Building a superpotential for a rounded exponential well, one function at a time

In the continuum in three dimensions, H = −∇² + V(r) (ħ = 1, mass ½), with V(r) = −60(1 + r)e^(−r). Bound the lowest level E with ℓ = 0 and with ℓ = 1 by factorizing H. Errors are relative to the binding energy.

Bounds are rounded outwards (lower ones down, upper ones up). Errors come from the printed numbers, unless stated otherwise.

For ℓ = 0 and any φ(r), let A = d/dr − 1/r + φ. On reduced radial functions H = A†A + L, where L = V + φ′ + 2φ/r − φ², so E ≥ inf L (Barta), as A†A ≥ 0. If the solution of Au = 0 has a finite norm and energy, it gives the upper bound ⟨L⟩. Maximizing inf L is a convex problem. Of 27 candidate terms, each step adds the one that does best and can be rounded and proved in interval arithmetic, with near ties going to the shorter formula. A few of the others, picked by rank, are compared with it, using unrounded and uncertified optima. The tables give each step's bounds, L at a few radii, and the time to round and prove the lower bound. Errors are measured from the middle of the node count's interval.

1. Alone, r/(4 + r²) leaves an error of 0.36%. Using r e^(−0.25r²) instead would make it 1.3 times as large, and using r/√(1 + r²) instead would make it 3.0 times as large. With φ = 17.1r/(4 + r²), L = 51.3/(4 + r²) − 60e^(−r) − 60r e^(−r) − 326.61r²/(4 + r²)² ≥ −47.19, tightest at r ≈ 0 and 0.78. Here u = r (4 + r²)^(−8.55).
2. Adding e^(−5r) removes 30% of the error. That gain would be 101% as large with r e^(−5r) (a longer formula, which leaves nearly the same error), 93% with 1/√r and 88% with r/√(0.04 + r²). With φ = 16.9r/(4 + r²) + 0.04e^(−5r), L = 50.7/(4 + r²) − 60e^(−r) − 60r e^(−r) − 319.41r²/(4 + r²)² + 0.08e^(−5r)/r − 0.2e^(−5r) − 1.352r e^(−5r)/(4 + r²) − 0.0016e^(−10r) ≥ −47.14, tightest at r ≈ 0.21 and 0.69. Here u = r (4 + r²)^(−8.45) exp(0.008e^(−5r)).
3. Adding r e^(−0.25r²) removes 49% of the error. That gain would be 62% as large with r/√(4 + r²), 2.1% with e^(−r) and under 1% with 1/r. With φ = 32.7r/(4 + r²) + 0.04e^(−5r) − 3.93r e^(−0.25r²), φ′ = −32.7(2 + r)(r − 2)/(4 + r²)² − 0.2e^(−5r) + 1.965(r² − 2)e^(−0.25r²) and L ≥ −47.082, tightest at r ≈ 0.22 and 0.71.

A validated node count gives −47.02219 < E < −47.02218.
step | lower | error | upper | error | L(0.09) | L(0.32) | L(0.55) | L(0.84) | L(1) | time
1 | −47.19 | 0.36% | −47.0160 | 0.013% | −47.14 | −46.99 | −47.07 | −47.17 | −46.95 | 10 ms
2 | −47.14 | 0.25% | −47.0125 | 0.021% | −46.86 | −47.11 | −47.11 | −47.07 | −46.78 | 30 ms
3 | −47.082 | 0.13% | −47.0211 | 0.0023% | −46.805 | −47.059 | −47.054 | −47.048 | −46.902 | 60 ms

Refitting without one term multiplies the final unrounded error by 3.0 (r/(4 + r²)), 2.0 (e^(−5r)) and 1.9 (r e^(−0.25r²)). At step 3 the dual optimum (uncertified), the lowest-energy distribution that these terms can't rule out, puts probabilities 0.2776, 0.7204 and 0.0020 at r ≈ 0.229, 0.710 and 2.91. Its ⟨r⟩ ≈ 0.581 and ⟨V⟩ ≈ −52.6 compare with the true 0.580 and −52.7.

For ℓ = 1, L = V + φ′ + 4φ/r − φ².

1. Alone, r/(4 + r²) leaves an error of 0.75%. Using r e^(−0.25r²) instead would make it 1.6 times as large, and using r/√(1 + r²) instead would make it 2.4 times as large. With φ = 16.2r/(4 + r²), L = 81/(4 + r²) − 60e^(−r) − 60r e^(−r) − 294.84r²/(4 + r²)² ≥ −39.85, tightest at r ≈ 0.85. Here u = r² (4 + r²)^(−8.1).
2. Adding r e^(−0.25r²) removes 51% of the error. That gain would be 59% as large with r/√(4 + r²). With φ = 31r/(4 + r²) − 3.68r e^(−0.25r²), L = 155/(4 + r²) − 60e^(−r) − 60r e^(−r) − 1023r²/(4 + r²)² − 18.4e^(−0.25r²) + 1.84r²e^(−0.25r²) + 228.16r²e^(−0.25r²)/(4 + r²) − 13.5424r²e^(−0.5r²) ≥ −39.7, tightest at r ≈ 0.86. Here u = r² (4 + r²)^(−31/2) exp(−7.36e^(−0.25r²)).
3. Adding r/√(4 + r²) removes 14% of the error. That gain would be 91% as large with r e^(−r²). With φ = 27r/(4 + r²) − 3.15r e^(−0.25r²) + 0.93r/√(4 + r²), φ′ = −27(2 + r)(r − 2)/(4 + r²)² + 1.575(r² − 2)e^(−0.25r²) + 3.72/(4 + r²)^(3/2) and L ≥ −39.68, tightest at r ≈ 0 and 0.92.

A validated node count gives −39.553187 < E < −39.553186.
step | lower | error | upper | error | L(0.2) | L(0.53) | L(0.79) | L(1.1) | L(2) | time
1 | −39.85 | 0.75% | −39.517 | 0.091% | −39.62 | −39.63 | −39.83 | −39.54 | −32.66 | 20 ms
2 | −39.7 | 0.37% | −39.5509 | 0.0058% | −39.53 | −39.53 | −39.68 | −39.54 | −38.35 | 30 ms
3 | −39.68 | 0.32% | −39.55244 | 0.0019% | −39.54 | −39.48 | −39.64 | −39.60 | −38.76 | 50 ms

These factorizations alone put the excitation energy between 7.34 and 7.53.